Order of two Bloch levels at k = (1/2, 0) in an oblique lattice with plane group p2

A particle in the infinite continuum has H = −∇² + V, with

V = 0.2 C₁ + 0.2 C₂ + 0.1 C₃
C₁ = cos x
C₂ = cos y
C₃ = cos(x − y)

The coordinates are the phases bᵢ·r of the cell's reciprocal basis, so ∇² = ∂x² + 0.5∂x∂y + 1.5∂y², with energies in units of ħ²b₁²/2m. Reciprocal vectors G = (h, j) have integer entries, and |G|² = h² + 0.5hj + 1.5j².

At Bloch vector k = (1/2, 0), sector A is even under (x, y) → (−x, −y). Sector B is odd under (−x, −y). Bound their lowest levels, E_A and E_B, and Δ = E_B − E_A.

Bounds are rounded outwards (lower ones down, upper ones up). Percentages and bounds on Δ come from the printed numbers.

Term by term V ≥ −(0.2×1 + 0.2×1 + 0.1×1) = −0.5, and subdividing the cell proves V ≥ v = −0.301.

Sector A has symmetrized waves of kinetic energy 0.25, 1.5, 2, …, of which seven are needed.

function | kinetic energy t | mean square
f₁ = cos(x/2) | 0.25 | 1/2
f₂ = cos(x/2 − y) | 1.5 | 1/2
f₃ = cos(x/2 + y) | 2 | 1/2
f₄ = cos(3x/2) | 2.25 | 1/2
f₅ = cos(3x/2 − y) | 3 | 1/2
f₆ = cos(x/2 − 2y) | 5.75 | 1/2
f₇ = cos(3x/2 − 2y) | 6.75 | 1/2

C₁f₁ = (1/2) f₁ + (1/2) f₄
C₂f₁ = (1/2) f₂ + (1/2) f₃
C₃f₁ = (1/2) f₂ + (1/2) f₅
Vf₁ = 0.1 f₁ + 0.15 f₂ + 0.1 f₃ + 0.1 f₄ + 0.05 f₅
C₁f₂ = (1/2) f₃ + (1/2) f₅
C₂f₂ = (1/2) f₁ + (1/2) f₆
C₃f₂ = (1/2) f₁ + (1/2) f₇
Vf₂ = 0.15 f₁ + 0.1 f₃ + 0.1 f₅ + 0.1 f₆ + 0.05 f₇

So f₁ has energy θ = 0.25 + 0.1 = 0.35, and squared couplings (after normalization) w₂ = 0.15² = 0.0225, w₃ = 0.1² = 0.01, w₄ = 0.1² = 0.01 and w₅ = 0.05² = 0.0025. Orthogonal to f₁ and f₂, H ≥ t + v ≥ 2 − 0.301 = 1.699. So E = 0.3186 is a lower bound if the Schur complement of H − E on f₁ and f₂ is nonnegative. Each other function lowers that by at most the product of its couplings over t + v − E, which leaves 1/2 × [[a, b], [b, c]], with
a = 0.0314 − 0.01/1.3804 − 0.01/1.6304 − 0.0025/2.3804 ≥ 0.01697
c = 1.1814 − 0.01/1.3804 − 0.01/2.3804 − 0.01/5.1304 − 0.0025/6.1304 ≥ 1.16759
|b| = |0.15 − 0.01/1.3804 − 0.005/2.3804| ≤ 0.14066
As a > 0 and ac ≥ b², E_A ≥ 0.3186. From above, f₁ + u f₂ has energy (0.35 + 0.3 u + 1.5 u²)/(1 + u²), and u = −0.13 gives E_A ≤ 0.3308.

Sector B starts at t = 0.25, 1.5, 2, …, of which eight are needed.

function | t | mean square
g₁ = sin(x/2) | 0.25 | 1/2
g₂ = sin(x/2 − y) | 1.5 | 1/2
g₃ = sin(x/2 + y) | 2 | 1/2
g₄ = sin(3x/2) | 2.25 | 1/2
g₅ = sin(3x/2 − y) | 3 | 1/2
g₆ = sin(3x/2 + y) | 4.5 | 1/2
g₇ = sin(x/2 − 2y) | 5.75 | 1/2
g₈ = sin(x/2 + 2y) | 6.75 | 1/2

C₁g₁ = −(1/2) g₁ + (1/2) g₄
C₂g₁ = (1/2) g₂ + (1/2) g₃
C₃g₁ = −(1/2) g₂ + (1/2) g₅
Vg₁ = −0.1 g₁ + 0.05 g₂ + 0.1 g₃ + 0.1 g₄ + 0.05 g₅
C₁g₃ = −(1/2) g₂ + (1/2) g₆
C₂g₃ = (1/2) g₁ + (1/2) g₈
C₃g₃ = (1/2) g₄ − (1/2) g₇
Vg₃ = 0.1 g₁ − 0.1 g₂ + 0.05 g₄ + 0.1 g₆ − 0.05 g₇ + 0.1 g₈

Here θ = 0.25 − 0.1 = 0.15, and w₂ = 0.05² = 0.0025, w₃ = 0.1² = 0.01, w₄ = 0.1² = 0.01 and w₅ = 0.05² = 0.0025. Keeping g₁ and g₃, with E = 0.1355 below 1.5 − 0.301:
a = 0.0145 − 0.0025/1.0635 − 0.01/1.8135 − 0.0025/2.5635 ≥ 0.00565
c = 1.8645 − 0.01/1.0635 − 0.0025/1.8135 − 0.01/4.0635 − 0.0025/5.3135 − 0.01/6.3135 ≥ 1.8492
|b| = |0.1 + 0.005/1.0635 − 0.005/1.8135| ≤ 0.10195
As a > 0 and ac ≥ b², E_B ≥ 0.1355. From above, g₁ + u g₃ has energy (0.15 + 0.2 u + 2 u²)/(1 + u²), and u = −0.054 gives E_B ≤ 0.1447.

So far −0.1953 ≤ Δ ≤ −0.1739, which already puts B lower. Now let P project on a sector's n functions of least kinetic energy, listed above or not. Ritz's upper bound ignores the rest. Schur's lower bound keeps the couplings to them, but lowers V to −0.301 among them. Aronszajn's lowers W = V + 0.301 ≥ 0 to WP(PWP)⁻¹PW, and also bounds the second level, which Temple's inequality needs.

sector | n | Ritz (upper) | Schur | Aronszajn | Temple | (upper − best lower)/splitting | time
A | 1 | 0.350 | 0.310 | 0.313 | 0.301 | 20% | 3 ms
A | 3 | 0.3263 | 0.3198 | 0.3200 | 0.3167 | 3.4% | 3 ms
A | 7 | 0.320972 | 0.320953 | 0.320953 | 0.320878 | 0.010% | 3 ms
A | 16 | 0.32095463 | 0.32095460 | 0.32095460 | 0.32095448 | 1.6×10⁻⁵% | 3 ms
B | 1 | 0.150 | 0.134 | 0.135 | 0.126 | 8.2% | 3 ms
B | 3 | 0.1424 | 0.1363 | 0.1365 | 0.1336 | 3.2% | 3 ms
B | 7 | 0.137276 | 0.137263 | 0.137263 | 0.137219 | 0.0071% | 3 ms
B | 16 | 0.13726390 | 0.13726389 | 0.13726389 | 0.13726388 | 5.4×10⁻⁶% | 3 ms

Hence −0.18369074 ≤ Δ ≤ −0.18369070, and B is lower. Among all the levels at this k (uncertified), E_A is band 2 and E_B is band 1.

First-order perturbation theory gives Δ = −0.2. Second order gives 0.35 − 0.0225/1.25 − 0.01/1.75 − 0.01/2 − 0.0025/2.75 ≈ 0.32038 for A, which is provably too low, by about 0.31% of |Δ|. For B it gives 0.15 − 0.0025/1.25 − 0.01/1.75 − 0.01/2 − 0.0025/2.75 ≈ 0.13638, which is provably too low, by about 0.48% of |Δ|.

Against E_B ≈ 0.137263892 (from a more precise calculation), at n = 7 the Ritz value, 0.137275329, is 0.000011437 too high and the Schur bound, 0.137263238, is 0.000000654 too low. The omitted part of the state has mean kinetic energy 6.6 and mean potential 0.05 (uncertified), where the bound assumes −0.301. Giving every omitted function the least of their kinetic energies, 6.25, makes the Schur bound 0.137262549, which multiplies its error by 2.1. Using the floor −0.5 instead makes the Schur bound 0.137262831, which multiplies its error by 1.6.